Three quarks of masses 2, 2 and 5 with a Coulomb strength of 0.4

In the 3D continuum (ħ = 1), with no exchange symmetry imposed, H = p₁²/4 + p₂²/4 + p₃²/10 + Σ (rᵢⱼ − 0.4/rᵢⱼ). Bound the lowest energy E at zero total momentum.

Final and intermediate bounds are rounded outwards (lower ones down, upper ones up), with their coefficients rounded in the safe direction. Gaps come from the printed numbers.

1. Sharing the kinetic energy. Each of these momenta is conjugate to its pair's separation, and is squared using p₁ + p₂ + p₃ = 0:
k₁₂ = p₁/2 − p₂/2, k₁₂² = p₁²/2 + p₂²/2 − p₃²/4
k₁₃ = 5p₁/8 − 3p₃/8, k₁₃² = 5p₁²/8 − 15p₂²/64 + 3p₃²/8
k₂₃ = 5p₂/8 − 3p₃/8, k₂₃² = −15p₁²/64 + 5p₂²/8 + 3p₃²/8
The kinetic energy is at least 0.314k₁₂² + 0.238k₁₃² + 0.238k₂₃², term by term:
p₁²: (1/2)·0.314 + (5/8)·0.238 − (15/64)·0.238 ≤ 1/4
p₂²: (1/2)·0.314 − (15/64)·0.238 + (5/8)·0.238 ≤ 1/4
p₃²: −(1/4)·0.314 + (3/8)·0.238 + (3/8)·0.238 = 0.1

2. The pairs. H is at least the sum of three pair Hamiltonians, each its ak² plus its potential. If φu > 0 and Q = r(h − ε)(φu)/φ ≥ 0, then h ≥ ε, by Barta's inequality. The polynomial u is the series solution of Q = 0, cut off and rounded down.
As 0.314 ≥ 1/3.19, pair 12 is at least h/3.19, with h = −∇² − 1.276/r + 3.19r.
ε = 3.22, φ = exp(−3.1r): Q = −ru″ − (2 − 6.2r)u′ + (4.924 − 12.83r + 3.19r²)u.
Then u = 1 + 2.46r + 2.42r² + 1.12r³ gives Q ≥ 0.004 + 0.01504r + 0.1122r² + 3.145r³ − 6.650r⁴ + 3.572r⁵ ≥ 0, as 6.650² ≤ 4·3.145·3.572.
As 0.238 ≥ 1/4.21, pairs 13 and 23 are each at least h/4.21, with h = −∇² − 1.684/r + 4.21r.
ε = 3.43, φ = exp(−3.5r): Q = −ru″ − (2 − 7r)u′ + (5.316 − 15.68r + 4.21r²)u.
Then u = 1 + 2.658r + 2.842r² + 1.452r³ gives Q ≥ 0.003928r + 0.004632r² + 4.8384r³ − 10.803r⁴ + 6.1129r⁵ ≥ 0, as 10.803² ≤ 4·4.8384·6.1129.
So E ≥ 3.22/3.19 + 3.43/4.21 + 3.43/4.21 ≥ 2.638.

3. A Gaussian. Take ψ = exp(−(r₁₂² + 2r₁₃² + 2r₂₃²)/2), and read its coefficients as conductances, with Laplacian
L = [3, −1, −2; −1, 3, −2; −2, −2, 4].
With node 3 grounded, its inverse is [3, 1; 1, 3]/8.
The resistances Rᵢⱼ are 4 (12), 3 (13) and 3 (23), over 8. Each component of rᵢⱼ has the variance Rᵢⱼ/2, so ⟨r⟩ = 2√(R/π) and ⟨1/r⟩ = 2/√(πR), while ⟨pᵢ²⟩ = 3Lᵢᵢ/2. The kinetic energy is (3/4)(3/2 + 3/2 + 4/5) = 2.85, Σ⟨1/r⟩ = 2√(8/π)·(1/√4 + 1/√3 + 1/√3) ≥ 5.2810, and Σ⟨r⟩ = 2(√4 + √3 + √3)/√(8π) ≤ 2.1799.

4. The upper bound. Stretching that state by t gives ⟨H⟩ ≤ 2.85/t² + 2.1799t − 2.1124/t. At t = 1.15, E ≤ 2.826.

Result: 2.638 ≤ E ≤ 2.826. The gap is 8.7% of the trial state's kinetic energy, 2.85/1.15² ≈ 2.16. Exact pair levels, which guided each ε, would give 2.719, and a basis of Gaussians gives 2.752 (both uncertified).

Second case. With no exchange symmetry imposed, H = p₁²/4 + p₂²/4 + p₃²/10 + Σ (rᵢⱼ − 1/rᵢⱼ).

1. Sharing the kinetic energy.
k₁₂ = p₁/2 − p₂/2, k₁₂² = p₁²/2 + p₂²/2 − p₃²/4
k₁₃ = 0.65p₁ − 0.35p₃, k₁₃² = 0.65p₁² − 0.2275p₂² + 0.35p₃²
k₂₃ = 0.65p₂ − 0.35p₃, k₂₃² = −0.2275p₁² + 0.65p₂² + 0.35p₃²
The kinetic energy is at least 0.292k₁₂² + 0.246k₁₃² + 0.246k₂₃², term by term:
p₁²: (1/2)·0.292 + 0.65·0.246 − 0.2275·0.246 ≤ 1/4
p₂²: (1/2)·0.292 − 0.2275·0.246 + 0.65·0.246 ≤ 1/4
p₃²: −(1/4)·0.292 + 0.35·0.246 + 0.35·0.246 ≤ 0.1

2. The pairs.
As 0.292 ≥ 1/3.43, pair 12 is at least h/3.43, with h = −∇² − 3.43/r + 3.43r.
ε = −0.55, φ = exp(−3.3r): Q = −ru″ − (2 − 6.6r)u′ + (3.17 − 10.34r + 3.43r²)u.
Then u = 1 + 1.58r + 0.849r² gives Q ≥ 0.01 + 0.0026r + 0.9909r² − 3.360r³ + 2.912r⁴ ≥ 0, as 3.360² ≤ 4·0.9909·2.912.
As 0.246 ≥ 1/4.07, pairs 13 and 23 are each at least h/4.07, with h = −∇² − 4.07/r + 4.07r.
ε = −1.64, φ = exp(−3.7r): Q = −ru″ − (2 − 7.4r)u′ + (3.33 − 12.05r + 4.07r²)u.
Then u = 1 + 1.665r + 0.9692r² gives Q ≥ 0.00025r + 1.5783r² − 4.9024r³ + 3.9446r⁴ ≥ 0, as 4.9024² ≤ 4·1.5783·3.9446.
So E ≥ −0.55/3.43 − 1.64/4.07 − 1.64/4.07 ≥ −0.967.

3. A Gaussian. As in the last case.

4. The upper bound. Stretching that state by t gives ⟨H⟩ ≤ 2.85/t² + 2.1799t − 5.281/t. At t = 0.84, E ≤ −0.416.

Result: −0.967 ≤ E ≤ −0.416. The gap is 13.6% of the trial state's kinetic energy, 2.85/0.84² ≈ 4.04. Exact pair levels would give −0.886, and a basis of Gaussians gives −0.733 (both uncertified).